Choosing N-representability conditions beyond P, Q and G: 8 electrons in 7 orbitals of 1,2-dioxetane with its C2–H7 and C2–H8 bonds stretched to 1.40 Å

1,2-dioxetane (C₂H₄O₂, SMILES C1COO1, with its heavy atoms numbered from the left), with its C2–H7 and C2–H8 bonds stretched from 1.09 to 1.40 Å. Bond lengths in Å: C1–C2 1.52. We keep 8 electrons in 7 localized RHF/6-31G orbitals, and freeze the other 24. Filled in the mean field: 1 = σ(C1–C2), 2 = σ(C2–H7), 3 = σ(C2–H8), 4 = p(O3). Empty: 5 = σ*(C1–C2), 6 = σ*(C2–H7), 7 = σ*(C2–H8).

H = Σ h_pq E_pq + ½ Σ (pq|rs)(E_pq E_rs − δ_qr E_ps), where E_pq = a_p†a_q + b_p†b_q, and a and b annihilate up and down electrons. Our bounds are for this finite model, defined by these rounded integrals, with h_pq = h_qp, (pq|rs) = (qp|rs) = (rs|pq) and all others zero. Repulsion integrals under 15 were replaced by their mean field. All energies are in millihartree.
h11 = −3581, h22 = −3179, h33 = −3179, h44 = −3003, h55 = −2624, h66 = −2664, h77 = −2664, h12 = −111, h13 = −111, h15 = 403, h16 = −21, h17 = −21, h23 = −132, h24 = −56, h25 = 30, h26 = −476, h27 = −10, h34 = 56, h35 = 30, h36 = −10, h37 = −476, h46 = 7, h47 = −7, h56 = −30, h57 = −30, h67 = 76
(11|11) = 702, (11|22) = 375, (11|33) = 375, (11|44) = 296, (11|55) = 631, (11|66) = 386, (11|77) = 386, (22|22) = 598, (22|33) = 358, (22|44) = 268, (22|55) = 377, (22|66) = 572, (22|77) = 363, (33|33) = 598, (33|44) = 268, (33|55) = 377, (33|66) = 363, (33|77) = 572, (44|44) = 787, (44|55) = 293, (44|66) = 278, (44|77) = 278, (55|55) = 615, (55|66) = 388, (55|77) = 388, (66|66) = 588, (66|77) = 371, (77|77) = 588
(12|12) = 15, (13|13) = 15, (15|15) = 155, (16|16) = 18, (17|17) = 18, (23|23) = 16, (25|25) = 19, (26|26) = 162, (27|27) = 18, (35|35) = 19, (36|36) = 18, (37|37) = 162, (56|56) = 20, (57|57) = 20, (67|67) = 19
(11|25) = −32, (11|26) = 105, (11|27) = −18, (11|35) = −32, (11|36) = −18, (11|37) = 105, (11|67) = −35, (22|12) = 21, (22|15) = −85, (22|16) = 26, (22|17) = −16, (22|23) = 20, (22|35) = 17, (22|36) = 31, (22|37) = 93, (22|46) = 26, (22|57) = 28, (33|13) = 21, (33|15) = −85, (33|16) = −16, (33|17) = 26, (33|23) = 20, (33|25) = 17, (33|26) = 93, (33|27) = 31, (33|47) = −26, (33|56) = 28, (44|15) = −31, (44|26) = 48, (44|37) = 48, (44|46) = −59, (44|47) = 59, (44|67) = −22, (55|25) = −23, (55|26) = 108, (55|35) = −23, (55|37) = 108, (55|67) = −28, (66|12) = 15, (66|15) = −92, (66|16) = 21, (66|36) = 25, (66|37) = 101, (66|46) = 27, (66|57) = 23, (77|13) = 15, (77|15) = −92, (77|17) = 21, (77|26) = 101, (77|27) = 25, (77|47) = −27, (77|56) = 23
(12|16) = 15, (13|17) = 15, (15|26) = −44, (15|37) = −44, (16|56) = −16, (17|57) = −16, (23|26) = 16, (23|37) = 16, (25|56) = 17, (26|37) = 46, (27|67) = 15, (35|57) = 17, (36|67) = 15

How cheaply can we bound the energy E of the lowest singlet to within 0.7? The variational 2-RDM (two-electron reduced density matrix) lower bound, or bootstrap, is a semidefinite program. Its unknowns are the one- and two-body moments (expectation values), and it minimizes ⟨H⟩ under conditions that the true state meets. The moments that it finds, the minimizer, need not be those of any state. They can be taken real, and averaged over spin rotations. We start with the sum rules ⟨N⟩ = 8, ⟨E_pq N⟩ = 8⟨E_pq⟩ and ⟨S²⟩ = 0, and with ⟨O†O⟩ ≥ 0 for every O that removes two electrons (the P condition), adds two (Q) or moves one (G). At each step we try further conditions, going on to larger ones, up to a limit, if none gains much. We shortlist them by their results, and from that list keep the cheapest that meets the target, or else the cheapest that gains at least nine tenths as much as the best.

For orbital 1, say, α1 = a1†a1, β1 = b1†b1, α1′ = 1 − α1, n1 = E11, m1 = 2 − n1, S1 is its spin, and z1, s1 and d1 project on zero, single and double occupation. A configuration lists the number of electrons in each orbital. The upper bound comes from a truncated configuration-interaction (CI) trial state, here multireference CISD (up to two electrons moved from 2222000, 2022020 or 2202002), at −15600.22. Its main configurations, with their weights rounded down, are 2222000 94.9%, 2022020 1.8%, 2202002 1.8%, 0222200 0.63%, 2112011 0.16%, 1122110 0.12%. We build several such states with the help of full CI, which is affordable here, and pick one with a small error. Full CI also guides the search, by showing how much is left to gain. Numbers are computed in floating point unless they are called proved. Proved bounds are rounded outwards. Unproved energies and gains can be off by 1 in their last digit, as we round them so that they add up. Working uses the printed numbers, an expectation value given without working uses the unrounded moments, and a 0 may be a small number rounded.

Step 1. P, Q and G give −15605.19, which leaves a gap of 4.97. We show a few of the moments, rounded, in units of 10⁻⁴. We mostly pick ones that differ a lot from the trial state's, or that a test below depends on.
moment | meaning | trial state | minimizer
m1m3 | holes in σ(C1–C2) times holes in σ(C2–H8) | 21 | 152
m1n5 | holes in σ(C1–C2) times electrons in σ*(C1–C2) | 292 | 366
m2n7 | holes in σ(C2–H7) times electrons in σ*(C2–H8) | 48 | 212
m3n6 | holes in σ(C2–H8) times electrons in σ*(C2–H7) | 48 | 212
n6n7 | electrons in σ*(C2–H7) times electrons in σ*(C2–H8) | 38 | 205
E51² | a pair from σ(C1–C2) to σ*(C1–C2) | −1619 | −1774
E62² | a pair from σ(C2–H7) to σ*(C2–H7) | −2750 | −2874
Against the trial state, the minimizer changes the terms of H that move no electrons by +8.4. Among the others, it saves most on moving a pair from σ(C1–C2) to σ*(C1–C2) (−2.4), then a pair from σ(C2–H7) to σ*(C2–H7) (−2.0), then a pair from σ(C2–H8) to σ*(C2–H8) (−2.0).
With K = n5 + n6 + n7 electrons excited, ⟨K(K − 1)⟩/⟨K⟩ would be 1 for double excitations alone. It is 1.07 in the trial state and 1.81 in the minimizer, whose excitations come in larger bunches.

To find the numbered tests, we scan thousands of simple inequalities at the minimizer, and pick a few that it breaks, favouring short ones with a large estimated gain. For contrast, we sometimes add one that it meets.

Erdahl's T2 condition is ⟨O†O + OO†⟩ ≥ 0 for any sum O of products of a creator followed by two annihilators. The three-body terms cancel.
(1) This tests the amplitude for moving a pair from σ(C1–C2) to σ(C2–H8) with the T2 operators u = E31a5, v = E13a5 and w = E31a2, writing (u,v) for ⟨u†v + vu†⟩.
(u,u) = ⟨m1 − ½ m1m3 − ½ m1n5 + ½ m3n5 − 2 S1·S3⟩ = 197 − ½(152) − ½(366) + ½(153) − 2(8) = −1.5, which is already impossible
(v,v) = ⟨m3 − ½ m1m3 + ½ m1n5 − ½ m3n5 − 2 S1·S3⟩ = 479 − ½(152) + ½(366) − ½(153) − 2(8) = 493.5
(w,w) = ⟨m3 + ½ m1m2 − ½ m1m3 − ½ m2m3 − 2 S1·S3⟩ = 479 + ½(152) − ½(152) − ½(201) − 2(8) = 362.5
(u,v) = ⟨E31²⟩ = 99
(u,w) = ⟨−½ E52m1 + ½ E52m3⟩ = −½(−13) + ½(163) = 88
(v,w) = 0
For O = 5u − v − w, (O,O) = 25(−1.5) + 493.5 + 362.5 − 10(99) − 10(88) + 2(0) = −1051.5, which is impossible. The trial state gives 1059.

(2) This tests the amplitude for moving a pair from σ(C1–C2) to σ(C2–H8) with the T2 operators u = a3†a1a5, v = b1†b3a5 and w = a3†a1a2.
(u,u) = ⟨α1α3′α5 + α1′α3α5′⟩ = ⟨½ m1 − ¼ m1m3 − ¼ m1n5 + ¼ m3n5 − ⅓ S1·S3 + ⅓ S1·S5 − ⅓ S3·S5⟩ = ½(197) − ¼(152) − ¼(366) + ¼(153) − ⅓(8) + ⅓(−15) − ⅓(−8) = 2.25
(v,v) = ⟨β1′β3α5 + β1β3′α5′⟩ = ⟨½ m3 − ¼ m1m3 + ¼ m1n5 − ¼ m3n5 − ⅓ S1·S3 + ⅓ S1·S5 − ⅓ S3·S5⟩ = ½(479) − ¼(152) + ¼(366) − ¼(153) − ⅓(8) + ⅓(−15) − ⅓(−8) ≈ 250
(w,w) = ⟨α1α2α3′ + α1′α2′α3⟩ = ⟨½ m3 + ¼ m1m2 − ¼ m1m3 − ¼ m2m3 + ⅓ S1·S2 − ⅓ S1·S3 − ⅓ S2·S3⟩ = ½(479) + ¼(152) − ¼(152) − ¼(201) + ⅓(8) − ⅓(8) − ⅓(5) ≈ 188
(u,v) = ⟨a3†b3†b1a1⟩ = ⟨½ E31²⟩ = ½(99) = 49.5
(u,w) = ⟨−a5†a2α1′ + a5†a2α3′⟩ = ⟨−⅙ E52m1 + ⅙ E52m3 − ⅙ E51E12 + ⅙ E53E32⟩ = −⅙(−13) + ⅙(163) − ⅙(−3) + ⅙(94) = 45.5
(v,w) = 0
For O = 5u − v − w, (O,O) = 25(2.25) + 250 + 188 − 10(49.5) − 10(45.5) + 2(0) ≈ −456, which is impossible. The trial state gives 352.

T1 is like T2, but for products of three annihilators. T2′ extends T2 by letting each of its two squares add its own single annihilators, on any of the same orbitals, to O. Braces limit O to some orbitals. Three sets in braces give the orbitals for each of O's three factors. Doublet or quartet limits O to that spin. We can ask that a few orbitals have a positive reduced density matrix, with only the electron numbers and spins that the other orbitals can complete. Its higher moments are new unknowns, shared with any other condition on those orbitals.
A condition's cost is its number of Lagrange multipliers: one for an equation or inequality, and r(r + 1)/2 for each spin block with r rows, which makes 3724 for P, Q and G. Its least eigenvalue is that of its matrix at the current minimizer, in the moments' units, with a row for each distinct product of operators. Its gain is the rise in the bound when we add it and solve again. A density matrix has a row for each allowed state. Higher moments are chosen to make the least eigenvalue as large as possible, even where kept conditions share them.
To search for good orbitals for a type of condition, we estimate the gains of many choices, solve with up to three of the most promising, and list the best. Other candidates may just take the orbitals of a numbered test. In all we solve with 15 conditions, and list 6.
condition | cost | least eigenvalue | gain
T2 on {1,3}†{1,3}{2,5} | 172 | −24 | 0.25
T1 on {2,3,6,7} | 220 | −29 | 1.03
quartet T2 on {1,5,6,7}†{2,5,6,7}{3,5,6,7} | 820 | −28 | 1.36
density matrix of {1,2,3,5} | 902 | −1.1 | 1.81
T2′ on {2,3,7}†{2,3}{3,6,7} | 981 | −30 | 0.78
T1 on {2,3,6}{5,6,7}{1,2,3,6} | 981 | −42 | 2.25
We keep T1 on {2,3,6}{5,6,7}{1,2,3,6}, and the gap falls to 2.72.

Step 2.
moment | meaning | trial state | minimizer
m1m3 | holes in σ(C1–C2) times holes in σ(C2–H8) | 21 | 88
m1n7 | holes in σ(C1–C2) times electrons in σ*(C2–H8) | 25 | 90
E75² | a pair from σ*(C1–C2) to σ*(C2–H8) | 35 | 104
E62E73 | electrons from σ(C2–H7) to σ*(C2–H7) and from σ(C2–H8) to σ*(C2–H8) | −825 | −961
E71E57 | electrons from σ(C1–C2) to σ*(C2–H8) and from σ*(C2–H8) to σ*(C1–C2) | 2 | 38
⟨K(K − 1)⟩/⟨K⟩ is 1.35, against 1.07 in the trial state.

(3) This tests the amplitude for moving an electron from σ(C1–C2) to σ*(C1–C2) with the T2 operators u = E57a3, v = E17a3 and w = E75a3.
(u,u) = ⟨n7 + ½ m3n5 − ½ m3n7 − ½ n5n7 − 2 S5·S7⟩ = 462 + ½(86) − ½(867) − ½(79) − 2(1) = 30
(v,v) = ⟨m3 − ½ m1m3 + ½ m1n7 − ½ m3n7 − 2 S1·S7⟩ = 457 − ½(88) + ½(90) − ½(867) − 2(−3) = 30.5
(w,w) = ⟨n5 − ½ m3n5 + ½ m3n7 − ½ n5n7 − 2 S5·S7⟩ = 183 − ½(86) + ½(867) − ½(79) − 2(1) = 532
(u,v) = ⟨½ E51m3 + E71E57⟩ = ½(−7) + 38 = 34.5
(u,w) = ⟨E75²⟩ = 104
(v,w) = ⟨E71E75⟩ = 3
For O = 5u − 4v − w, (O,O) = 25(30) + 16(30.5) + 532 − 40(34.5) − 10(104) + 8(3) = −626, which is impossible. The trial state gives 1207.

(4) This tests the amplitude for moving a pair from σ*(C1–C2) to σ*(C2–H8) with the T2 operators u = b7†a1a5, v = b1†a1a3 and w = b5†a1a7.
(u,u) = ⟨α1α5β7′ + α1′α5′β7⟩ = ⟨½ n5 − ¼ m1n5 + ¼ m1n7 − ¼ n5n7 + ⅓ S1·S5 + ⅓ S1·S7 + ⅓ S5·S7⟩ = ½(183) − ¼(339) + ¼(90) − ¼(79) + ⅓(−14) + ⅓(−3) + ⅓(1) ≈ 4.2
(v,v) = ⟨α1β1′α3 + α1′β1α3′⟩ = ⟨½ m1 − z1 + ⅔ S1·S3⟩ = ½(186) − 79 + ⅔(−1) ≈ 13.3
(w,w) = ⟨α1β5′α7 + α1′β5α7′⟩ = ⟨½ n7 + ¼ m1n5 − ¼ m1n7 − ¼ n5n7 + ⅓ S1·S5 + ⅓ S1·S7 + ⅓ S5·S7⟩ = ½(462) + ¼(339) − ¼(90) − ¼(79) + ⅓(−14) + ⅓(−3) + ⅓(1) ≈ 268
(u,v) = ⟨−a3†b7†b1a5⟩ = ⟨−⅙ E31E75 − ⅓ E71E35⟩ = −⅙(7) − ⅓(3) ≈ −2.2
(u,w) = ⟨−a7†b7†b5a5⟩ = ⟨−½ E75²⟩ = −½(104) = −52
(v,w) = ⟨−a7†b1†b5a3⟩ = ⟨−⅙ E13E75 − ⅓ E73E15⟩ = −⅙(83) − ⅓(−199) = 52.5
For O = 3u − 2v + w, (O,O) = 9(4.2) + 4(13.3) + 268 − 12(−2.2) + 6(−52) − 4(52.5) ≈ −137, which is impossible. The trial state gives 91. Mixing in 137/228 ≈ 60% of the trial state would repair it, so alone it can close at most that much of the gap.

(5) The spin of σ*(C2–H8) can couple to σ*(C1–C2) only while that holds one electron, and S5·S7 is −¾ in a singlet and ¼ in a triplet. So S5·S7 ≤ ¼ s5.
⟨¼ s5 − S5·S7⟩ = ¼(18) − 1 = 3.5, so it holds. The trial state gives 6.2.

We solve with 17 conditions, and list 10.
condition | cost | least eigenvalue | gain
(4) alone | 1 | – | 0.09
(3) with any coefficients | 6 | −15 | 0.03
(5) for every choice of orbitals | 42 | – | 0.00
T2 on {1,5,7}†{3}{5,7} | 99 | −9.9 | 0.06
quartet T2 on {1,5,7}†{1,5,7}{3,5,7} | 171 | −14 | 0.26
T1 on {1,2,3,5,7} | 875 | −22 | 0.71
density matrix of {1,3,5,7} | 902 | −0.71 | 0.61
density matrix of {1,2,3,5} | 902 | −0.46 | 0.81
density matrix of {1,5,6,7} | 902 | −0.45 | 0.66
T2′ on {1,3,5,7}†{1,3}{5,7} | 956 | −19 | 0.32
We keep the density matrix of {1,2,3,5}, and the gap falls to 1.91.

Step 3.
moment | meaning | trial state | minimizer
m2m3 | holes in σ(C2–H7) times holes in σ(C2–H8) | 44 | 90
m3n6 | holes in σ(C2–H8) times electrons in σ*(C2–H7) | 48 | 99
m3n7 | holes in σ(C2–H8) times electrons in σ*(C2–H8) | 817 | 858
n6n7 | electrons in σ*(C2–H7) times electrons in σ*(C2–H8) | 38 | 94
E62E73 | electrons from σ(C2–H7) to σ*(C2–H7) and from σ(C2–H8) to σ*(C2–H8) | −825 | −947
⟨K(K − 1)⟩/⟨K⟩ is 1.27, against 1.07 in the trial state.

(6) This tests the amplitude for moving a pair from σ(C2–H7) to σ(C2–H8) with the T2 operators u = b2†a3a7, v = b7†a3a7, w = b2†a1a3 and x = b3†a2a7.
(u,u) = ⟨β2′α3α7 + β2α3′α7′⟩ = ⟨½ m3 − ¼ m2m3 + ¼ m2n7 − ¼ m3n7 + ⅓ S2·S3 + ⅓ S2·S7 + ⅓ S3·S7⟩ = 5
(v,v) = ⟨α3α7β7′ + α3′α7′β7⟩ = ⟨½ n7 − d7 + ⅔ S3·S7⟩ = 3
(w,w) = ⟨α1β2′α3 + α1′β2α3′⟩ = ⟨½ m2 − ¼ m1m2 + ¼ m1m3 − ¼ m2m3 + ⅓ S1·S2 + ⅓ S1·S3 + ⅓ S2·S3⟩ = 205
(x,x) = ⟨α2β3′α7 + α2′β3α7′⟩ = ⟨½ m2 − ¼ m2m3 − ¼ m2n7 + ¼ m3n7 + ⅓ S2·S3 + ⅓ S2·S7 + ⅓ S3·S7⟩ = 386
(u,v) = ⟨b7†b2α3′ − b7†b2α7⟩ = ⟨−½ E72n7 + ⅓ E72m3 − ⅙ E73E32⟩ = 3
(u,w) = ⟨−a7†a1β2′ + a7†a1α3′⟩ = ⟨−⅓ E71m2 + ⅙ E71m3 + ⅙ E72E21 + ⅙ E73E31⟩ = 22
(u,x) = ⟨−a3†b3†b2a2⟩ = ⟨−½ E32²⟩ = −39
(v,w) = ⟨a7†b2†b7a1⟩ = ⟨⅙ E21n7 + ⅓ E71E27⟩ = 0
(v,x) = ⟨−a2†b7†b3a3⟩ = ⟨−½ E23E73⟩ = 9
(w,x) = 0
For O = 9u − 6v − w + x, (O,O) = 81(5) + 36(3) + 205 + 386 − 108(3) − 18(22) + 18(−39) + 12(0) − 12(9) − 2(0) = −426, which is impossible. The trial state gives 311. So alone it can close at most 426/737 ≈ 58% of the gap.

We solve with 29 conditions, and list 12. From a long list like this one we also drop some at random, but never the best of all.
condition | cost | least eigenvalue | gain
(6) alone | 1 | – | 0.03
(6) with any coefficients | 10 | −3.4 | 0.03
T2′ on {1,2,3,4,7}†{3}{7} | 225 | −2.1 | 0.01
T1 on {1,2,3,5,7} | 875 | −7.3 | 0.14
T1 on {2,3,5,6,7} | 875 | −12 | 0.24
density matrix of {2,3,6,7} | 902 | −0.31 | 0.36
quartet T2 on {1,2,3,4,5,6,7}†{2,6,7}{3,6,7} | 903 | −7.5 | 0.24
T1 on {5,7}{1,2,3}{1,3,5,6,7} | 940 | −9.2 | 0.17
T1 on {3,5,7}{2,3,5,6}{1,3,5,6,7} | 1730 | −12 | 0.33
quartet T2 on {1,2,3,5,6,7}†{1,3,6,7}{2,3,6,7} | 1830 | −8.5 | 0.38
T1 on {1,2,3,5,6,7} | 2695 | −14 | 0.60
T2′ on {1,2,3,5,6,7}†{2,6,7}{2,3,6,7} | 5919 | −14 | 0.37
We keep T1 on {1,2,3,5,6,7}, and the gap falls to 1.31.

Step 4.
moment | meaning | trial state | minimizer
m2n7 | holes in σ(C2–H7) times electrons in σ*(C2–H8) | 48 | 68
m3n6 | holes in σ(C2–H8) times electrons in σ*(C2–H7) | 48 | 68
n6n7 | electrons in σ*(C2–H7) times electrons in σ*(C2–H8) | 38 | 59
E51² | a pair from σ(C1–C2) to σ*(C1–C2) | −1619 | −1663
E62E73 | electrons from σ(C2–H7) to σ*(C2–H7) and from σ(C2–H8) to σ*(C2–H8) | −825 | −916
Against the trial state, the minimizer changes the terms of H that move no electrons by +3.00. Among the others, it saves most on moving two electrons from σ(C2–H7) and σ(C2–H8) to σ*(C2–H7) and σ*(C2–H8) (−0.84), then a pair from σ(C1–C2) to σ*(C1–C2) (−0.69), then a pair from σ(C2–H7) to σ*(C2–H7) (−0.56).

We solve with 11 conditions, and list 9.
condition | cost | least eigenvalue | gain
density matrix of {1,2,3,6} | 902 | −0.06 | 0.08
quartet T2 on {1,2,3,4,6,7}†{2,4,6,7}{3,4,6,7} | 1830 | −1.9 | 0.06
quartet T2 on {1,2,3,5,6,7}†{1,3,6,7}{2,3,6,7} | 1830 | −0.90 | 0.03
T1 on {2,3,5,6,7}{2,3,5,6,7}{1,3,4,5,6,7} | 4560 | −2.7 | 0.09
all of T1 | 6958 | −3.4 | 0.13
quartet T2 on {1,2,3,5,6,7}†{1,3,4,5,6,7}{2,3,4,5,6,7} | 8001 | −2.1 | 0.20
T2′ on {1,2,3,6,7} | 10455 | −4.3 | 0.12
T2 on {1,2,3,6,7}†{2,3,6,7}{2,3,4,5,6,7} | 15365 | −5.4 | 0.23
T2 on {1,2,3,5,6,7}†{1,2,5,6,7}{1,3,5,6,7} | 25005 | −6.6 | 0.50
The last addition has cut the gain of quartet T2 on {1,2,3,5,6,7}†{1,3,6,7}{2,3,6,7} from 0.38 to 0.03. We keep T2 on {1,2,3,5,6,7}†{1,2,5,6,7}{1,3,5,6,7}, and the gap falls to 0.81.

Step 5.
moment | meaning | trial state | minimizer
m4 | holes in p(O3) | 2 | 7
n5 | electrons in σ*(C1–C2) | 162 | 171
n6 | electrons in σ*(C2–H7) | 432 | 443
E51² | a pair from σ(C1–C2) to σ*(C1–C2) | −1619 | −1646
E62E73 | electrons from σ(C2–H7) to σ*(C2–H7) and from σ(C2–H8) to σ*(C2–H8) | −825 | −885

We solve with 7 conditions, and list 6.
condition | cost | least eigenvalue | gain
density matrix of {2,4,6,7} | 902 | −0.04 | 0.01
all of T1 | 6958 | −3.9 | 0.09
quartet T2 | 10878 | −2.9 | 0.07
T2 on {1,2,3,6,7}†{2,3,6,7}{2,3,4,5,6,7} | 15365 | −2.0 | 0.01
all of T2 | 69874 | −5.3 | 0.57
all of T2′ | 74781 | −10 | 0.57
We keep all of T2, and the gap falls to 0.24.

These five additions cost 99457, and meet the target. Leaving out each addition in turn would lose 0.00, 0.00, 0.00, 0.00 and 0.57. So T2 on {1,2,3,5,6,7}†{1,2,5,6,7}{1,3,5,6,7}, the costliest that the target can spare, could now be dropped, which would save 25005 and leave a gap of 0.24. For comparison, P, Q and G would leave 1.24 with all of T1 at a cost of 6958, or 0.24 with all of T2′ at a cost of 74781.

For the conditions that we kept, the Lagrange multipliers write H as a constant plus terms with nonnegative expectation values (a sum-of-squares certificate, too long to print). Rounding them and the trial state, checking in exact arithmetic and rounding the result outwards proves −15600.46 ≤ E ≤ −15600.21.
Evaluating the certificate in the trial state shows where the remaining gap is, rounded so as to add up: 0.04 in G and 0.20 in all of T2. The other conditions have under 0.01 each. Full CI gives −15600.37, so 0.15 of the gap is the trial state's own error.